The first electron miniband of an InAs/InP superlattice with eight layers in 34.7 nm

At zero in-plane momentum, an electron's envelope u(z) has H = −(d/dz) p (d/dz) + V, with p = (38.1/m) meV nm² for a relative mass m. These model layers repeat without end:

layer | material | d (nm) | V (meV) | m
1 | InP | 3.5 | 600 | 0.08
2 | InAs | 5 | 0 | 0.023
3 | InP | 3 | 600 | 0.08
4 | InAs | 7 | 0 | 0.023
5 | InP | 3 | 600 | 0.08
6 | InAs | 7 | 0 | 0.023
7 | InP | 1.2 | 600 | 0.08
8 | InAs | 5 | 0 | 0.023

Enclose miniband 1 for all Bloch vectors, in meV.

All bounds are rounded outwards (lower ones down, upper ones up). Widths, gaps and percentages come from the printed bounds.

A free (Neumann) cut lets u jump, so it can only lower the levels. A hard (Dirichlet) one forces u = 0, and can only raise them. Neither leaves any dependence on the Bloch vector. Cutting all eight interfaces leaves boxes with levels V + p(jπ/d)², from j = 0 if free and j = 1 if hard. Here p ≈ 476.25, 1657, 476.25, 1657, 476.25, 1657, 476.25, 1657 and pπ²/d² ≈ 384, 654, 522, 334, 522, 334, 3264, 654. Rounded outwards, the free levels start 0, 0 and the hard ones 334, 334.

Cutting through the middles of layers 1, 3, 5 and 7 leaves four wells.

between layers | lowest free levels ≥ | lowest hard levels ≤
1 and 3 | 140.441 | 158.867
3 and 5 | 95.989 | 108.834, 511.222
5 and 7 | 80.515, 418.422 | 127.654
7 and 1 | 117.157 | 191.621

Sorted, these put miniband 1 in [80.515, 108.834] and miniband 2 above 95.989, which doesn't separate them.

Each level is certified by a count. A layer's solution with end values u and w gives ⟨H − E⟩ = a(u² + w²) − 2buw, where q = √(|E − V|/p), a = pq cot qd and b = pq/sin qd (hyperbolic if E < V). Adding these forms gives an exact Schur complement, a cyclic matrix in which neighbouring interfaces couple by −b (the last by +b if u is antiperiodic). So the levels below E number Σ ⌊qd/π⌋, over layers with E > V, plus that matrix's negative pivots (Wittrick–Williams).

By Floquet theory the bottom of miniband 1 is the first periodic level. At E = 92.147, with p and q unrounded in the later columns:

layer | E − V | q | qd | a | b
1 | −507.853 | 1.0326 | 3.614 | 492.5119 | 26.5142
2 | 92.147 | 0.2359 | 1.179 | 161.2966 | 422.6820
3 | −507.853 | 1.0326 | 3.098 | 493.8062 | 44.4923
4 | 92.147 | 0.2359 | 1.651 | −31.3922 | 391.9553
5 | −507.853 | 1.0326 | 3.098 | 493.8062 | 44.4923
6 | 92.147 | 0.2359 | 1.651 | −31.3922 | 391.9553
7 | −507.853 | 1.0326 | 1.239 | 581.8575 | 310.9552
8 | 92.147 | 0.2359 | 1.179 | 161.2966 | 422.6820

From the interface before layer 1, the diagonal is 653.8085, 653.8085, 655.1028, 462.4140, 462.4140, 462.4140, 550.4653, 743.1541 and the corner entry −422.6820. These rounded entries have pivots 654, 653, 381, 457, 126, 447, 207, 0.024, of the same signs as the exact ones, so the count is 0 + 0 = 0 and the bottom is above 92.147.

The top of miniband 1 is the first antiperiodic level. At E = 92.209:

layer | E − V | q | qd | a | b
1 | −507.791 | 1.0326 | 3.614 | 492.4822 | 26.5184
2 | 92.209 | 0.2359 | 1.180 | 161.1695 | 422.7550
3 | −507.791 | 1.0326 | 3.098 | 493.7768 | 44.4980
4 | 92.209 | 0.2359 | 1.652 | −31.6212 | 392.1047
5 | −507.791 | 1.0326 | 3.098 | 493.7768 | 44.4980
6 | 92.209 | 0.2359 | 1.652 | −31.6212 | 392.1047
7 | −507.791 | 1.0326 | 1.239 | 581.8368 | 310.9640
8 | 92.209 | 0.2359 | 1.180 | 161.1695 | 422.7550

From the interface before layer 1, the diagonal is 653.6517, 653.6517, 654.9463, 462.1556, 462.1556, 462.1556, 550.2156, 743.0063 and the corner entry 422.7550. These rounded entries have pivots 654, 653, 381, 457, 126, 446, 206, −0.013, of the same signs as the exact ones, so the count is 0 + 1 = 1 and the top is below 92.209.

Bisecting on the same count gives the levels for each choice of cut:

cut at | bottom ≥ | top ≤ | excess over the last row's width | time
every interface | 0 | 334 | 5.5×10⁵% | –
every barrier | 80.515 | 108.834 | 4.6×10⁴% | 0.2 s
middle of layer 1 only | 91.856 | 92.509 | 970% | 0.1 s on average
middle of layer 2 only | 92.1476 | 92.2087 | 0.16% | –
middle of layer 3 only | 91.922 | 92.352 | 605% | –
middle of layer 4 only | 91.56 | 92.92 | 2130% | –
middle of layer 5 only | 90.53 | 95.33 | 7769% | –
middle of layer 6 only | 86.5 | 101.9 | 2.5×10⁴% | –
middle of layer 7 only | 82.6 | 101.4 | 3.1×10⁴% | –
middle of layer 8 only | 85.6 | 99.2 | 2.2×10⁴% | –
no cut | 92.1477 | 92.2087 | – | 0.1 s

The free cut in layer 7 loses about 9.5 at the bottom. Adding γu² just after it and subtracting γu² just before it changes nothing in the uncut crystal, but makes the bound 88.1320 at γ = −90, 92.1372 at γ = −180 and 35.2491 at γ = −360 meV nm. These γ are chosen from the uncut crystal's edge state, as about half, once and twice its p(du/dz)/u ≈ −181 there.

With no cut, the bottom is also at most 92.1478 and the top at least 92.2086, so the width lies in [0.0608, 0.0610]. Miniband 2 starts in [102.6014, 102.6015], so the gap above lies in [10.3927, 10.3929].